33 + 1 unequal charges on the sphere S⁴ with the inverse-cube repulsion 1/r³

34 classical particles lie on the unit sphere in ℝ⁵: 33 of kind A with charge q = 1 and 1 of kind B with charge q = 4. A pair at chord distance r has the energy qq′ times 1/r³. Enclose the lowest total energy E₀.

Bounds are rounded outwards (lower ones down, upper ones up). Unless stated otherwise, gaps come from the printed bounds, and shares of the gap are rounded so that they add up.

With t = x·y = 1 − r²/2, two unit charges have f(t) = 1/(2 − 2t)^(3/2). The zonal polynomials of S⁴ are P₁ = t, P₂ = (5t² − 1)/4, P₃ = (7t³ − 3t)/4, P₄ = (21t⁴ − 14t² + 1)/8, … By the addition theorem, Σ_ij z_i z_j P_k(t_ij) ≥ 0 for any weights z.

First take z = q. Then any h = Σ c_k P_k ≤ f with c₁, c₂, … ≥ 0 gives E₀ ≥ [1369c₀ − 49h(1)]/2, as Σq = 37 and Σq² = 49. That is the Delsarte–Yudin problem for M = 1369/49 ≈ 27.939 equal particles. If their low multipoles vanished, a particle's partners would have Σ t^j = M⟨t^j⟩ − 1, with the uniform average ⟨t^j⟩, that is −1, 4.5878, −1, 1.3948, −1, … The best h of degree m touches f at the nodes t of their Gauss or Radau rule, with weights w, and proves 24.5 Σ w f. The table uses the unrounded t and w.
m | t (w) | f(t) | lower bound
1 | −0.037 (26.94) | 0.3347 | 220.9
2 | −1 (4.15), 0.138 (22.79) | 0.1250, 0.4420 | 259.4
3 | −0.506 (11.71), 0.323 (15.23) | 0.1914, 0.6352 | 291.8
4 | −1 (0.86), −0.395 (12.66), 0.362 (13.42) | 0.1250, 0.2146, 0.6936 | 297.2

A single h touches f at the same t for all pairs, whatever their charges. Instead give pairs of the kinds a and b their own h_ab = c_ab + Σ G_k[a, b] P_k ≤ f. If the matrices G_k are positive semidefinite, each multipole term T_k = ½ Σ_ij q_i q_j G_k[a_i, a_j] P_k(t_ij) is nonnegative, and E is a constant plus Σ_pairs qq′(f − h_ab) + Σ T_k. A certificate of degree 4, checked in interval arithmetic, is
h_AA = 0.56359 + 1.0311 P₁ + 1.0489 P₂ + 0.7375 P₃ + 0.2811 P₄
h_AB = 0.50113 + 0.7786 P₁ + 0.6253 P₂ + 0.2924 P₃ + 0.033 P₄
The lone B has no pair of its own, and G_k[B, B] = 0.588, 0.3728, 0.116, 0.0039. The G_k pass an exact positivity test, with determinants 6.9×10⁻⁵, 3.0×10⁻⁵, 5.2×10⁻⁵, 7.3×10⁻⁶. The constant is qq′c_ab for each pair, less ½q² Σ_k G_k[a, a] for each particle:
E₀ ≥ 528 × 0.56359 + 132 × 0.50113 − 16.5 × 3.0986 − 8 × 1.0807 = 303.95218.

Semidefinite programs give the best certificates. The middle columns are the dual optimum's nearest shell with at least 0.05 partners, as t (partners), and are uncertified.
degree | A around A | A around B | lower bound | seconds
1 | −0.021 (32) | −0.1 (33) | 221.4 | 0.07
2 | 0.164 (26.92) | 0.035 (28.71) | 260.7 | 0.1
4 | 0.419 (14.59) | 0.181 (21.21) | 303.99 | 0.2
5 | 0.434 (13.59) | 0.229 (18.7) | 306.10 | 0.2
6 | 0.434 (13.59) | 0.229 (18.7) | 306.10 | 0.3
10 | 0.435 (13.48) | 0.228 (18.72) | 306.20 | 0.5
18 | 0.435 (13.48) | 0.228 (18.72) | 306.20 | 0.8

The best of 800 numerical descents has its nearest pairs in these ranges (up to four in a row).
pairs | t (partners) | energy of all such pairs
A around A | 0.58 to 0.2 (13.45), 0.14 to −0.65 (16.97), −0.76 to −0.99 (1.58) | 257.522
A around B | 0.31 to 0.26 (13), 0.19 to 0.12 (5), −0.41 to −0.49 (14), −1 (1) | 50.862
So 306.20 ≤ E₀ ≤ 308.39. Relative to the upper bound, the gap is 3.6% with a single h of degree 4, and with matrices 28% at degree 1, 15% at 2, 1.4% at 4, 0.74% at 5, 0.74% at 6, 0.71% at 10 and 0.71% at 18.

From unrounded values, the last gap comes from f − h on AA pairs (47%), T₅ (24%), T₈ (9%), T₃ (5%) and other terms, each no larger (15% in all). In the degree-18 certificate, the top eigenvectors of G₁, G₂, …, times the charges, weight a B 2.94, 2.22, 1.36, 0.24, −1.13 times as much as an A, against the charge ratio 4.